A sum of squares for the transverse-field Ising model on an infinite chain

Each site has a spin ½ with Pauli matrices X, Y, Z, and a string is a product of these. H is the sum of h over all shifts of the site numbers. Enclose the ground-state energy per site, e₀, for
  (a) h = 3Z₁Z₂ − X₁
  (b) h = Z₁Z₂ − 4X₁
  (c) h = −3Z₁Z₂ − 4X₁

Bounds are rounded outwards (lower ones down, upper ones up). Unless stated otherwise, percentages come from the rounded numbers as printed.

(a) Giving each term its own lowest eigenvalue, e₀ ≥ −4. The aim is to write the energy as a constant plus squares A†A, whose means cannot be negative. H is unchanged by shifts. Average the ground state over them, and write ≃ between operators that then have equal means. In A†A, two strings with real coefficients leave a cross term only if they commute, and a relative factor i reverses that. Take
  A₁ = 4X₂ − 4iZ₁Y₂ − iZ₂Y₃
    A₁†A₁ = 33 + 32Z₁Z₂ − 8Y₂Y₃ ≃ 33 + 32Z₁Z₂ − 8Y₁Y₂
  A₂ = 5Z₁ + 5Z₂ − iY₁ − iY₂
    A₂†A₂ = 52 + 50Z₁Z₂ − 10X₁ − 10X₂ + 2Y₁Y₂ ≃ 52 + 50Z₁Z₂ − 20X₁ + 2Y₁Y₂
Let W = A₁†A₁ + 4A₂†A₂, and compare it with the energy term by term:
operator | coefficient in W | in 80h
Z₁Z₂ | 32 + 4·50 = 232 | 240
X₁ | 4·(−20) = −80 | −80
Y₁Y₂ | −8 + 4·2 = 0 | 0
1 | 33 + 4·52 = 241 | 0
So 80h ≃ W − 241 + 8Z₁Z₂. As ⟨W⟩ ≥ 0 and no string's mean exceeds 1 in size, e₀ ≥ (−241 − 8)/80 = −3.1125.

For an upper bound, start from the uniform mixture with Z₁Z₂ = Z₂Z₃ = −1, repeated every two sites. With c = cos θ and s = sin θ, U = exp(iθG/2) has U†PU = cP + i·sPG if P anticommutes with G. Apply U, with all its repeats, in turn for
  G = Z₁Y₂, c₁ = 40/41, s₁ = 9/41
  G = Y₁Z₂, c₂ = 40/41, s₂ = 9/41
Only products of the fixed strings have nonzero means in the starting state, so ⟨Z₁Z₂⟩ = ⟨Z₂Z₃⟩ = −c₁c₂ = −1600/1681, ⟨X₁⟩ = c₁s₂ = 360/1681, ⟨X₂⟩ = s₁c₂ = 360/1681. The terms of h and of its shift by 1 give e₀ ≤ [3·(−1600/1681) − 360/1681 + 3·(−1600/1681) − 360/1681]/2 = −5160/1681 ≤ −3.0696.

Hence −3.1125 ≤ e₀ ≤ −3.0696, a gap of 1.4% of the trial energy's depth below the spectrum's mean (at 0). A ring of 12 sites gives −3.084 (uncertified). Of the unrounded lower bound's slack in that ring, in shares rounded to add up, the squares in turn hold 78%, 12%, and the leftover terms 10%.

(b) Term by term, e₀ ≥ −5. Average as before. Take
  A₁ = 6 − 6X₂ + iZ₁Y₂ + iZ₂Y₃
    A₁†A₁ = 74 − 72X₂ + 12Z₁Z₂ − 12Y₂Y₃ ≃ 74 − 72X₁ + 12Z₁Z₂ − 12Y₁Y₂
  A₂ = Z₁ + Z₂ − iY₁ − iY₂
    A₂†A₂ = 4 + 2Z₁Z₂ − 2X₁ − 2X₂ + 2Y₁Y₂ ≃ 4 + 2Z₁Z₂ − 4X₁ + 2Y₁Y₂
Let W = A₁†A₁ + 6A₂†A₂:
operator | in W | in 24h
Z₁Z₂ | 12 + 6·2 = 24 | 24
X₁ | −72 + 6·(−4) = −96 | −96
Y₁Y₂ | −12 + 6·2 = 0 | 0
1 | 74 + 6·4 = 98 | 0
So 24h ≃ W − 98. As ⟨W⟩ ≥ 0, e₀ ≥ −49/12 ≥ −4.0834.

For an upper bound, take the state (unnormalized, with Z = 1 on ↑), repeated every two sites:
  6|↑↑⟩ + 7|↑↓⟩ + 7|↓↑⟩ + 6|↓↓⟩ on sites 1 and 2, with ⟨X₁⟩ = ⟨X₂⟩ = 84/85, ⟨Z₁⟩ = ⟨Z₂⟩ = 0, ⟨Z₁Z₂⟩ = −13/85
A term's mean is the product of its parts' means in the blocks. The terms of h and of its shift by 1 give e₀ ≤ [−13/85 − 4·(84/85) − 4·(84/85)]/2 = −137/34 ≤ −4.0294.

Hence −4.0834 ≤ e₀ ≤ −4.0294, a gap of 1.3% of the trial energy's depth below the spectrum's mean (at 0). A ring of 12 sites gives −4.063. The squares hold 33%, 67%.

(c) Term by term, e₀ ≥ −7. Average as before. Take
  A₁ = 5 − 6X₂ − 3iZ₁Y₂ − 2iZ₂Y₃
    A₁†A₁ = 74 − 60X₂ − 36Z₁Z₂ + 24Y₂Y₃ ≃ 74 − 60X₁ − 36Z₁Z₂ + 24Y₁Y₂
  A₂ = 6 − 6Z₁Z₂ − 3X₁ + 4iZ₁Y₂
    A₂†A₂ = 97 − 72Z₁Z₂ − 36X₁ − 48X₂ − 24Y₁Y₂ ≃ 97 − 72Z₁Z₂ − 84X₁ − 24Y₁Y₂
Let W = A₁†A₁ + A₂†A₂:
operator | in W | in 36h
Z₁Z₂ | −36 − 72 = −108 | −108
X₁ | −60 − 84 = −144 | −144
Y₁Y₂ | 24 − 24 = 0 | 0
1 | 74 + 97 = 171 | 0
So 36h ≃ W − 171. Thus e₀ ≥ −19/4 = −4.75.

For an upper bound, start from the state with X₁ = X₂ = 1, repeated every two sites. Apply U, with all its repeats, in turn for
  G = Z₁Y₂, c₁ = 12/13, s₁ = 5/13
  G = Y₂Z₃, c₂ = 24/25, s₂ = 7/25
Then ⟨Z₁Z₂⟩ = s₁c₂ = 24/65, ⟨X₁⟩ = ⟨X₂⟩ = c₁c₂ = 288/325, ⟨Z₂Z₃⟩ = c₁s₂ = 84/325. The terms of h and of its shift by 1 give e₀ ≤ [−3·(24/65) − 4·(288/325) − 3·(84/325) − 4·(288/325)]/2 = −1458/325 ≤ −4.4861.

Hence −4.75 ≤ e₀ ≤ −4.4861, a gap of 5.9% of the trial energy's depth below the spectrum's mean (at 0). A ring of 12 sites gives −4.587. The squares hold 37%, 63%.